Blume–Capel model on the body-centred tetragonal lattice, with J₁, J₂, J₃, J₄ and D

The infinite body-centred tetragonal lattice consists of the integer points (x, y, z) with all three coordinates even or all odd, with metric R² = x² + y² + 3z². Each site has a spin S = 0 or ±1, and H = Σ J SᵢSⱼ + Σ D Sᵢ², counting each pair once, with couplings labelled by symmetry class.

class | R² | example | pairs per site
1 | 4 | (0,0,0) to (2,0,0) | 2
2 | 5 | (0,0,0) to (1,1,1) | 4
3 | 8 | (0,0,0) to (2,2,0) | 2
4 | 12 | (0,0,0) to (0,0,2) | 1

Bound the ground-state energy per site, E₀, for (J₁, J₂, J₃, J₄, D) = (8, 7, 4, 1, −4), (12, −10, 6, 3, 2), (3, 3, 3, 1, 6) and (5, −3, 3, −3, 6).

With spatial averages Q = ⟨S²⟩ and C = ⟨SᵢSⱼ⟩, the energy per site is E = 2J₁C₁ + 4J₂C₂ + 2J₃C₃ + J₄C₄ + DQ. An inequality that holds in every state of a small cluster can be averaged over all the cluster's symmetry images. That makes it a linear constraint on these moments in any configuration, periodic or not. Below, a, b, c, … are the values on a cluster's sites, in order, and brackets give the classes of their pairs. Each step adds a constraint that the last optimum violates, and minimizes E again. The steps were picked from a wider search, with the final certificate known.

For (8, 7, 4, 1, −4), E = −4Q + 16C₁ + 28C₂ + 8C₃ + C₄. Term by term, E ≥ −57 at the moments (Q, C₁, C₂, C₃, C₄) = (1, −1, −1, −1, −1).
On the triangle a (0,0,0), b (2,0,0), c (1,1,1) [ab in class 1; ac, bc in 2], ab + ac + bc ≥ −1 in all 3³ states, so L₁ = 1 + C₁ + 2C₂ ≥ 0. It was −2 at the last optimum; now linear programming gives E ≥ −29 at (1, −1, 0, −1, −1).
On the right triangle a (0,0,0), b (2,0,0), c (0,2,0) [ab, ac in 1; bc in 3], ab + ac + bc ≥ −1 in all 3³ states, so L₂ = 1 + 2C₁ + C₃ ≥ 0. It was −2; now E ≥ −27 at (1, 0, −1/2, −1, −1).
On (0,0,0), (2,2,0), (1,1,1) [ac, bc in 2; ab in 3], ab + ac + bc ≥ −1 in all 3³ states, so L₃ = 1 + 2C₂ + C₃ ≥ 0. It was −1; now E ≥ −67/3 at (1, −1/3, −1/3, −1/3, −1).
On (0,0,0), (1,1,1), (0,0,2) [ab, bc in 2; ac in 4], ab + ac + bc ≥ −1 in all 3³ states, so L₄ = 1 + 2C₂ + C₄ ≥ 0. It was −2/3; now E ≥ −65/3 at (1, −1/3, −1/3, −1/3, −1/3).
On a (0,0,0), b (2,0,0), c (0,2,0), d (2,2,0), e (1,1,1), add these lines, whose means follow the arrows:
  ab + ac + bd + cd → 4C₁
  ae + be + ce + de → 4C₂
  ad + bc → 2C₃
Over 3⁵ states the least sum is −2, so L₅ = 1 + 2C₁ + 2C₂ + C₃ ≥ 0. It was −2/3; now E ≥ −18 at (1, 0, −1/2, 0, 0).
On a (1,1,−1), b (0,0,0), c (2,0,0), d (0,2,0), e (1,1,1), add:
  bc + bd → 2C₁
  ab + ac + ad + be + ce + de → 6C₂
  cd → C₃
  ae → C₄
Over 3⁵ states the least sum is −2, so L₆ = 2 + 2C₁ + 6C₂ + C₃ + C₄ ≥ 0. It was −1; now E ≥ −17 at (1, 0, −1/2, 0, 1).
The certificate is E + 17 = 4L₁ + 2L₃ + 5L₅ + L₆ + 4(1 − Q), in which no term is negative. From above, a search of periodic cells suggests S = −1 where 3x − y ≡ 0, 2 mod 8; otherwise S = +1 (4-site cell). Per cell SᵢSⱼ sums to 0 over 8, −8 over 16, 0 over 8 and 4 over 4 pairs, which matches the optimum, so E₀ = −17.
Relative to the ordering energy (a uniformly random configuration’s energy minus this one’s), −8/3 + 17 = 43/3, the gap went 279%, 84%, 70%, 37%, 33%, 7.0%, 0, and dropping one constraint reopens it to 23% (L₅) or 7.0% (L₆). Dropping just L₁ or L₃ costs nothing. For general couplings the multipliers are 2J₂ − 2J₃ − 2J₄ on L₁, J₂ + J₃ − J₁ − J₄ on L₃, J₁ − J₂ + J₃ on L₅, J₄ on L₆ and −D on (1 − Q). Varying J₂ alone, the proof holds for 5 ≤ J₂ ≤ 12. Below 5 the structure is beaten by S = −1 where x − z ≡ 0 mod 4; otherwise S = +1 (2-site cell), with moments (1, 0, 0, −1, −1). Above 12 it is beaten by S = −1 where x ≡ 0 mod 2; otherwise S = +1 (2-site cell), with moments (1, 1, −1, 1, 1).

For (12, −10, 6, 3, 2), E = 2Q + 24C₁ − 40C₂ + 12C₃ + 3C₄. With L₁ to L₆, E ≥ −55 at (0, −1, 1, 1, −1).
On (0,0,0), (1,1,1) [in class 2], the integer N = b−a has ⟨N⟩ = 0 and ⟨N²⟩ = 2Q − 2C₂, so N(N−1) ≥ 0 gives L₇ = Q − C₂ ≥ 0. It was −1; now E ≥ −53 at (1, −1, 1, 1, −1).
On the tetrahedron a (0,0,0), b (2,0,0), c (1,−1,1), d (1,1,1) [ab, cd in 1; ac, ad, bc, bd in 2], N = a+b−c−d has ⟨N⟩ = 0 and ⟨N²⟩ = 4Q + 4C₁ − 8C₂, so N(N−1) ≥ 0 gives L₈ = Q + C₁ − 2C₂ ≥ 0. It was −2; now E ≥ −33 at (1, 0, 1/2, −1, −1).
On the sites of L₃, ab − ac − bc ≥ −1 in all 3³ states, so L₉ = 1 − 2C₂ + C₃ ≥ 0. It was −1; now E ≥ −79/3 at (1, −1/3, 1/3, −1/3, −1).
On the sites of L₅, add:
  ab + ac + bd + cd → 4C₁
  −(ae + be + ce + de) → −4C₂
  ad + bc → 2C₃
Over 3⁵ states the least sum is −2, so L₁₀ = 1 + 2C₁ − 2C₂ + C₃ ≥ 0. It was −2/3; now E ≥ −21 at (1, 0, 1/2, 0, −1).
On the sites of L₆, add:
  bc + bd → 2C₁
  −(ab + ac + ad + be + ce + de) → −6C₂
  cd → C₃
  ae → C₄
Over 3⁵ states the least sum is −2, so L₁₁ = 2 + 2C₁ − 6C₂ + C₃ + C₄ ≥ 0. It was −2; now E ≥ −15 at (0, 0, 0, −1, −1).
The certificate is E + 15 = 2L₈ + L₉ + 8L₁₀ + 3L₁₁. Take S = −1 where x − y ≡ 0, 2 mod 8; otherwise S = +1 (4-site cell). Per cell SᵢSⱼ sums to 0 over 8, 8 over 16, 0 over 8 and 4 over 4 pairs, and the moments are (1, 0, 1/2, 0, 1), so E₀ = −15.
Relative to the ordering energy, 4/3 + 15 = 49/3, the gap went 245%, 233%, 110%, 69%, 37%, 0, and dropping one constraint reopens it to 6.1% (L₈), 6.1% (L₉), 33% (L₁₀) or 37% (L₁₁). The simpler choice of S = −1 where x − z ≡ 0 mod 4; otherwise S = +1 (2-site cell) has moments (1, 0, 0, −1, −1), so the certificate's nonzero term is L₈ = 1, and it lies 2·1 = 2 above the lower bound.

For (3, 3, 3, 1, 6), E = 6Q + 6C₁ + 12C₂ + 6C₃ + C₄. With L₁ to L₁₁, E ≥ −7 at (0, 0, 0, −1, −1).
On (0,0,0), (2,2,0) [in class 3], a² + b² + 2ab ≥ 0 in all 3² states, so L₁₂ = Q + C₃ ≥ 0. It was −1; now E ≥ −5 at (0, 0, −1/2, 0, 1).
On the sites of L₃, a² + b² + 2c² + 2ab + 3ac + 3bc ≥ 0 in all 3³ states, so L₁₃ = 2Q + 3C₂ + C₃ ≥ 0. It was −3/2; now E ≥ −53/15 at (1/5, −1/3, −1/15, −1/5, −11/15).
On the sites of L₅, add:
  a² + b² + c² + d² → 4Q
  2(ab + ac + bd + cd) → 8C₁
  ae + be + ce + de → 4C₂
  2(ad + bc) → 4C₃
Over 3⁵ states the least sum is 0, so L₁₄ = Q + 2C₁ + C₂ + C₃ ≥ 0. It was −11/15; now E ≥ −11/5 at (3/5, 1/10, −1/5, −3/5, −2/5).
On the sites of L₆, add:
  3(c² + d²) + a² + e² → 8Q
  2(bc + bd) → 4C₁
  4(ac + ad + ce + de) + ab + be → 18C₂
  7cd → 7C₃
  2ae → 2C₄
Over 3⁵ states the least sum is −1, so L₁₅ = 1 + 8Q + 4C₁ + 18C₂ + 7C₃ + 2C₄ ≥ 0. It was −12/5; now E ≥ −1 at (3/5, 1/10, −1/5, −3/5, 4/5).
The certificate is E + 1 = (1/2)L₃ + 2L₁₄ + (1/2)L₁₅. Take S = −1 where x − z ≡ 0 mod 4; otherwise S = +1 (2-site cell). Per cell SᵢSⱼ sums to 0 over 4, 0 over 8, −4 over 4 and −2 over 2 pairs, and the moments are (1, 0, 0, −1, −1), so E₀ = −1.
Relative to the ordering energy, 4 + 1 = 5, the gap went 120%, 80%, 51%, 24%, 0, and dropping one constraint reopens it to 2.4% (L₃), 23% (L₁₄) or 24% (L₁₅). The simpler choice of S = 0 everywhere has moments (0, 0, 0, 0, 0), so the certificate's nonzero terms are L₃ = 1 and L₁₅ = 1, and it lies (1/2)·1 + (1/2)·1 = 1 above the lower bound.

For (5, −3, 3, −3, 6), E = 6Q + 10C₁ − 12C₂ + 6C₃ − 3C₄. With L₁ to L₁₅, E ≥ −67/11 at (5/11, −1/11, 2/11, −5/11, 1).
On the sites of L₅, add:
  2e² + a² + b² + c² + d² → 6Q
  2(ab + ac + bd + cd) → 8C₁
  −3(ae + be + ce + de) → −12C₂
  2(ad + bc) → 4C₃
Over 3⁵ states the least sum is 0, so L₁₆ = 3Q + 4C₁ − 6C₂ + 2C₃ ≥ 0. It was −1; now E ≥ −50/11 at (8/11, −1/22, 1/11, −8/11, 1).
On (0,0,0), (0,0,2) [in class 4], (a−b)(a−b−1) ≥ 0 gives L₁₇ = Q − C₄ ≥ 0. It was −3/11; now E ≥ −15/4 at (3/4, 0, 1/8, −3/4, 3/4).
On the sites of L₅, add:
  a² + b² + c² + d² → 4Q
  2(ab + ac + bd + cd) → 8C₁
  −(ae + be + ce + de) → −4C₂
  2(ad + bc) → 4C₃
Over 3⁵ states the least sum is 0, so L₁₈ = Q + 2C₁ − C₂ + C₃ ≥ 0. It was −1/8; now E ≥ −18/5 at (4/5, 0, 1/5, −3/5, 4/5).
On a (0,−2,0), b (−2,0,0), c (0,0,0), d (2,0,0), e (0,2,0), f (−1,−1,1), g (1,−1,1), k (−1,1,1), l (1,1,1), add:
  a² + b² + d² + e² + f² + g² + k² + l² → 8Q
  2(fg + fk + gl + kl) + ac + bc + cd + ce → 12C₁
  −2(af + ag + bf + bk + dg + dl + ek + el) − 3(cf + cg + ck + cl) → −28C₂
  2(ab + ad + be + de + fl + gk) → 12C₃
Over 3⁹ states the least sum is −6, so L₁₉ = 3 + 4Q + 6C₁ − 14C₂ + 6C₃ ≥ 0. It was −1/5; now E ≥ −53/15 at (4/5, −1/30, 1/5, −8/15, 4/5).
The certificate is E + 53/15 = (38/15)L₁₀ + (1/5)L₁₆ + 3L₁₇ + (16/15)L₁₈ + (1/3)L₁₉. Take S = 0 at (2,−4,0), (0,0,0), (3,3,1), (1,7,1); S = −1 at (0,−6,0), (2,−2,0), (2,0,0), (0,4,0), (2,4,0), (0,8,0), (1,−5,1), (1,−1,1), (3,−1,1), (1,3,1), (1,5,1), (1,9,1); otherwise S = +1, with periods (0,0,2), (4,0,0), (2,14,0) (28-site cell). Per cell SᵢSⱼ sums to 0 over 56, 16 over 112, −40 over 56 and 24 over 28 pairs, and the moments are (6/7, 0, 1/7, −5/7, 6/7), so −53/15 ≤ E₀ ≤ −24/7. The gap, (1/5)·(2/7) + (1/3)·(1/7) = 11/105, comes from L₁₆ = 2/7 and L₁₉ = 1/7. The search did not close it.
Relative to the ordering energy, 4 + 24/7 = 52/7, the gap went 36%, 15%, 4.3%, 2.3%, 1.4%, and dropping one constraint widens it to 9.9% (L₁₀), 2.6% (L₁₆), 9.5% (L₁₇), 4.0% (L₁₈) or 2.3% (L₁₉). The simpler choice of S = 0 where x + 2y ≡ 0 mod 7; S = −1 for 2, 3, 6; otherwise S = +1 (7-site cell) has moments (6/7, −1/7, 1/7, −3/7, 6/7), so the certificate's nonzero terms are L₁₆ = 2/7 and L₁₉ = 1, and it lies (1/5)·(2/7) + (1/3)·1 = 41/105 above the lower bound.

The searches whose results were kept took 4 s.